The mixture A₁₀B₅ in a two-dimensional trap, with Gaussian forces

Ten bosons A of mass 1 and five bosons B of mass 6 move in ℝ², each with p²/2m + ½mx² (ħ = ω = 1). A pair at distance r has V = 0.2 exp(−r²/4) for AA, V = −0.4 exp(−r²/4) for AB and V = 0.1 exp(−r²/4) for BB. E is the ground-state energy.

Bounds, including those on the pairs' levels, are rounded outwards (lower ones down, upper ones up). The gap and percentages come from the printed numbers.

The total mass is 10 + 30 = 40. Post's identity makes H − 1 a sum of pair terms ½wp² + ½kr² + V, with k = mm′/40 and w = (m + m′)²/(40mm′). Bazley's projection certifies their levels.
pair | number | k | w | √(wk) | first order | level ≥
AA | 45 | 1/40 | 1/10 | 0.05000 | 0.0500 + 0.1333 | 0.1536
AB | 50 | 3/20 | 49/240 | 0.1750 | 0.1750 − 0.3097 | −0.1462
BB | 10 | 9/10 | 1/10 | 0.3000 | 0.3000 + 0.0923 | 0.3922
So E ≥ 1 + 45 × 0.1536 − 50 × 0.1462 + 10 × 0.3922 = 4.5240.

The internal kinetic energy of A₁₀ and B₅ can be reshared, since any normalized mix of pᵢ − P/N, pⱼ − P′/N′ and two species' relative momentum is conjugate to r, with P and P′ their total momenta. A share s from N bosons of total mass M gives like pairs w = 4s/M, and n unlike pairs √w = Σ√(s(N − 1)²/Mn) + √((M + M′)²/40MM′n). A gives 0.073 (was 1/4) to AA and 0.927 (was 3/4) to AB; B gives 0.395 (was 1/4) to AB and 0.605 (was 3/4) to BB (0.32 s to optimize).
pair | w, rounded down | √(wk) | first order | level ≥
AA | 0.073 × 2/5 ≥ 0.029200 | 0.02702 | 0.0270 + 0.1575 | 0.1398
AB | [√(0.927 × 81/500) + √(0.395 × 4/375) + √(1/375)]² ≥ 0.25408 | 0.1952 | 0.1952 − 0.3018 | −0.1185
BB | 0.605 × 2/15 ≥ 0.080666 | 0.2694 | 0.2694 + 0.0930 | 0.3623
Now E ≥ 1 + 45 × 0.1398 − 50 × 0.1185 + 10 × 0.3623 = 4.9890.

From above take exp(−½Σar²), with a = 0.0061 for AA, 0.2 for AB and 0.89 for BB. A pair has ⟨r²⟩ = R and ⟨exp(−r²/4)⟩ = (1 + R/4)^(−1), where R is its resistance in a network of conductances a. Modes within A have stiffness 10 × 0.0061 + 5 × 0.2 = 1.061 and within B have stiffness 10 × 0.2 + 5 × 0.89 = 6.45. Energies are rounded up.
pair | R | (1/2)a(1/m + 1/m′) | (1/2)kR | ⟨V⟩ | all such pairs
AA | 2/1.061 ≈ 1.885 | 0.00610 | 0.02357 | 0.13594 | 7.45245
AB | (9/10)/1.061 + (4/5)/6.45 + 1/10.00 ≈ 1.0723 | 0.11667 | 0.08043 | −0.31543 | −5.91650
BB | 2/6.45 ≈ 0.31008 | 0.14834 | 0.13954 | 0.09281 | 3.80690
With the centre of mass, E ≤ 6.3429.

So 4.9890 ≤ E ≤ 6.3429. The gap 1.3539 is 5.9% of the trial state's Σ|⟨V⟩| = 22.8, and resharing closed 26% of Post's. Gaussians of the unrounded widths overshoot the reshared levels by totals of 1.2355 for AA, 0.0988 for AB and 0.0012 for BB, leaving 0.0184 for the trial state's extra kinetic energy and rounding. Attraction wins, as E is below the free 15. Without the trap this state has internal energy −1.134 or less, so some of the atoms bind by themselves.

Changing only AB gives:
V for AB | A's share to AB | Post | reshared | upper
0.4 exp(−r²/4) | 0.77 | 35.119 | 35.182 | 35.758
−0.2 exp(−r²/4) | 0.91 | 12.679 | 12.977 | 14.142
−0.8 exp(−r²/4) | 0.946 | −12.311 | −11.466 | −9.825